A two-electron InP quantum dot in a magnetic field

Two electrons move in a continuous plane with ħω₀ = 5 meV of parabolic confinement and a perpendicular field of 4 T. InP is modelled by one band with m* = 0.08, dielectric constant 12.5 and |g*| = 1.3, taking 1 hartree = 27211.4 meV and μ_B = 0.057884 meV/T as exact. Is the ground state a singlet or a triplet?

Bounds on ε, on energies and on the fields at which levels change order are rounded outwards (lower ones down, upper ones up). Percentages come from the printed bounds.

In meV, ½ħω_c = 0.057884 × 4/0.08 = 2.89420, ħω = √(5² + 2.89420²) = 5.77723, and the effective hartree is 27211.4 × 0.08/12.5² = 13.9322. So the relative motion is p² + r²/4 + λ/r with λ = √(13.9322/5.77723) = 1.55292. If λ/r raises its lowest level of angular momentum m by ε, the energy is 5.77723(2 + m + ε) − 2.89420m, less 1.3 × 0.057884 × 4 = 0.30100 for the triplets of odd m. Only m ≥ 0 can win.

In the free state, Bazley gives ε ≥ min(λ/⟨r⟩, 2), and first order ε ≤ λ⟨r⟩/(2m + 1). The tangent 1/r ≥ 3/2a − r²/2a³ leaves an oscillator.
m | ⟨r⟩ | Bazley | a | tangent | first order
0 | √(π/2) | 1.239 | 1.8 | 1.2941 + 1(√0.4674 − 1), so 0.977 | 1.947
1 | (3/2)√(π/2) | 0.826 | 2.2 | 1.0588 + 2(√0.7083 − 1), so 0.742 | 0.974
2 | (15/8)√(π/2) | 0.660 | 2.6 | 0.8959 + 3(√0.8233 − 1), so 0.617 | 0.730

Now let f be that state times n powers of r. Rayleigh–Ritz gives upper bounds, and the inner projection λ/r ≥ λ|g⟩⟨g|r|g⟩⁻¹⟨g|, on the functions g = (free Hamiltonian − energy)f, gives lower ones.
m | at λ = 0 | simple bounds | n = 8
0 | 11.554 | [18.712, 22.803] | [19.75303, 19.75304]
1 | 14.136 | [18.908, 19.764] | [19.35646, 19.35647]
2 | 17.321 | [21.133, 21.538] | [21.39130, 21.39131]
The tangent at a = 2.9 puts m = 3 above 23.021 even with the Zeeman term, and rises by about 2.5 for each further m. So the ground state is the m = 1 triplet, with the m = 0 singlet 0.39656 to 0.39658 meV higher. Of the listed m, the simple bounds would leave m = 0 and 1 open.

The first five m have these energies at other fields, where a higher m may lie lower.
B (T) | ħω | λ | m = 0 | m = 1 | m = 2 | m = 3 | m = 4
0 | √(25 + 0²) = 5.000 | 1.669 | [17.501, 17.502] | [19.831, 19.832] | [23.777, 23.778] | [28.195, 28.196] | [32.815, 32.816]
1 | √(25 + 0.7236²) = 5.052 | 1.661 | [17.653, 17.654] | [19.216, 19.217] | [22.559, 22.560] | [26.226, 26.227] | [30.248, 30.249]
2 | √(25 + 1.447²) = 5.205 | 1.636 | [18.099, 18.100] | [18.954, 18.955] | [21.783, 21.784] | [24.795, 24.796] | [28.316, 28.317]
6 | √(25 + 4.3413²) = 6.6217 | 1.451 | [22.155, 22.156] | [20.685, 20.686] | [22.172, 22.173] | [23.320, 23.321] | [25.611, 25.612]
8 | √(25 + 5.788²) = 7.649 | 1.350 | [25.027, 25.028] | [22.616, 22.617] | [23.723, 23.724] | [24.245, 24.246] | [26.232, 26.233]
12 | √(25 + 8.683²) = 10.02 | 1.179 | [31.488, 31.489] | [27.462, 27.463] | [28.117, 28.118] | [27.698, 27.699] | [29.389, 29.390]

These selected pairs of levels provably change order:
m | n | between (T) | width/upper end | time
0 and 1 | 2 | 3.293 and 3.392 | 2.9% | 0.30 s
0 and 1 | 3 | 3.3303 and 3.3318 | 0.045% | 0.22 s
0 and 1 | 4 | 3.33061 and 3.33068 | 0.0021% | 0.22 s
0 and 1 | 6 | 3.33062 and 3.33063 | 0.00030% | 0.20 s
1 and 3 | 8 | 12.88386 and 12.88387 | 7.8×10⁻⁵% | 0.25 s